Pairing of 12 active neutrons in the orbits above ⁵⁶Ni: quasi-spin bounds

Above a frozen core, the model keeps five levels (p3/2, f5/2, p1/2, g9/2, d5/2) at ε = 0, 0.8, 1.1, 3.5, 6 MeV, with room for Ω = 2, 3, 1, 5, 3 time-reversed pairs. All 12 neutrons are paired (seniority 0). With p_j pairs in level j, and S₊ = Σ S_j₊ creating a pair in any state,
H = 1.6 p₂ + 2.2 p₃ + 7 p₄ + 12 p₅ − G S₊S₋, G = 2 MeV.
Bound the lowest energy E in this sector.

Bounds are rounded outwards (lower ones down, upper ones up), and the terms that go into them to the safe side. Gaps come from the printed numbers, unless stated otherwise.

The levels are quasi-spins 1, 3/2, 1/2, 5/2, 3/2, with S_j₊S_j₋ = p_j(Ω_j − p_j + 1). The Fermi sea p = (2, 3, 1, 0, 0) gives E ≤ 7 − 2·(2·1 + 3·1 + 1·1) = −5. The total quasi-spin is ≤ 7, so its Casimir gives S₊S₋ ≤ 6·9 = 54 and E ≥ 7 − 2·54 = −101. The state φ that attains 54 fills each level to 3/7, and has energy (3/7)·78 − 108 ≤ −74.5.

Pair vibrations (RPA). Close the lowest three levels, with six pairs and energy 7. Let b = S_j₋/√Ω_j above and S_j₊/√Ω_j below. Then b†b is at most the number of excitations and [b, b†] ≤ 1, so Bogoliubov's sum of squares for true bosons, if stable, still bounds H from below. Give the bosons the coupling 0.23, and bound the other 1.77 of G by the Casimir. The modes solve
2/z + 3/(z − 1.6) + 1/(z − 2.2) + 5/(7 − z) + 3/(12 − z) = 1/0.23.
At z = 4 the left side is at most 0.5000 + 1.2500 + 0.5556 + 1.6667 + 0.3750 < 1/0.23, so this chemical potential is stable, and the roots below that are ≤ 0.33, 2.02 and 4. Their shifts from the closed levels give the zero-point energy, so E ≥ 7 − (0.33 − 0) − (2.02 − 1.6) − (4 − 2.2) − 1.77·54 ≥ −91.2.

Schur complement. The state φ draws 6 of 14 places without replacement, so its energy variance is (6·8/13)·[689.52/14 − (78/14)²] ≤ 67.24. Orthogonal to φ the quasi-spin is ≤ 6, so S₊S₋ ≤ 5·8 and H ≥ 7 − 2·40 = −73. With φ's energy rounded down, the lower root of (−74.58 − E)(−73 − E) = 67.24 gives E ≥ −82.1.

Two-level pieces. Write H as a sum of four pieces, each with one step of the spectrum and a share of G, so that E is at least the sum of their minima. With q pairs above level k, a piece is tridiagonal in q, for two quasi-spins that Perron–Frobenius makes maximal.
k | piece | quasi-spins | q | lowest ≥
1 | 1.6 q − 0.22 S₊S₋ | 1, 6 | 4 to 6 | −4.04
2 | 0.6 q − 0.12 S₊S₋ | 5/2, 9/2 | 1 to 6 | −4.35
3 | 4.8 q − 0.92 S₊S₋ | 3, 4 | 0 to 6 | −34.86
4 | 5 q − 0.74 S₊S₋ | 11/2, 3/2 | 0 to 3 | −34.94
Piece 1 has diagonal (−1.96, −1.24, 0.36) and off-diagonal −0.22·(√80, √84). Shifted by 4.04, its pivots are 2.08, 0.938, 0.068 > 0.
Piece 2 has diagonal (−1.08, −1.68, −1.8, −1.44, −0.6, 0.72) and off-diagonal −0.12·(√80, √168, √216, √200, √120). Shifted by 4.35, its pivots are 3.27, 2.32, 1.51, 0.845, 0.342, 0.010 > 0.
Piece 4 has diagonal (−26.64, −23.12, −16.64, −7.2) and off-diagonal −0.74·(√108, √140, √96). Shifted by 34.94, its pivots are 8.30, 4.69, 1.97, 1.1 > 0.
Summing all four, E ≥ −78.19.

Barta. No off-diagonal element of H is positive, so E is at least the least local energy Hψ/ψ of any ψ > 0. With the amplitude Π x_j^p_j on each placement of the 6 pairs, Hψ/ψ = Σ 2ε_j p_j − G[6 + (Σ p_j/x_j)(Σ (Ω_j − p_j) x_j)]. For x = 1, 0.958, 0.948, 0.781, 0.668, the five lowest of the 81 fillings p and the highest are
(2, 3, 0, 1, 0): 11.8 − 2·(6 + 6.412·6.076) ≥ −78.12
(2, 3, 1, 0, 0): 7 − 2·(6 + 6.1864·5.909) ≥ −78.12
(2, 0, 0, 4, 0): 28 − 2·(6 + 7.1217·6.607) ≥ −78.11
(0, 0, 0, 5, 1): 47 − 2·(6 + 7.8991·7.158) ≥ −78.09
(1, 0, 0, 5, 0): 35 − 2·(6 + 7.4021·6.826) ≥ −78.06
(0, 2, 1, 0, 3): 41.4 − 2·(6 + 7.6336·6.863) ≥ −75.38
So E ≥ −78.12.

The projected BCS state (S₁₊ + 0.94 S₂₊ + 0.92 S₃₊ + 0.78 S₄₊ + 0.65 S₅₊)⁶|0⟩/6! has a squared norm of about 321, the t⁶ coefficient of (1 + t)² (1 + 0.8836 t)³ (1 + 0.8464 t) (1 + 0.6084 t)⁵ (1 + 0.4225 t)³. It has ⟨p⟩ ≈ 1.07, 1.50, 0.489, 2.01, 0.935 and, from unrounded values, Σ 2ε_j⟨p_j⟩ ≤ 28.7445 and ⟨S₊S₋⟩ ≥ 52.84465, so E ≤ 28.7445 − 2·52.84465 ≤ −76.944. Barta's least and greatest local energies Hψ/ψ for a converged ψ > 0 (81 components, 10 ms) give −76.948 ≤ E ≤ −76.947, with ⟨p⟩ ≈ 1.07, 1.51, 0.491, 1.99, 0.940. That upper bound is a gain of 71.947 MeV on the sea, of which this projected state misses 0.0042%.

The column G = 2 gives the gap from each lower bound above to −76.947, as a share of that gain. The other two use their own gains, and retuned, unrounded bounds.
method | G = 0.5 | G = 2 | G = 8 | time
Casimir | 277% | 33% | 7.2% | <1 ms
bosons | 122% | 20% | 4.5% | 80 ms
Schur | 214% | 7.2% | 0.050% | <1 ms
two-level pieces | 41% | 1.7% | 0.088% | 70 ms
Barta | 44% | 1.6% | 0.083% | 40 ms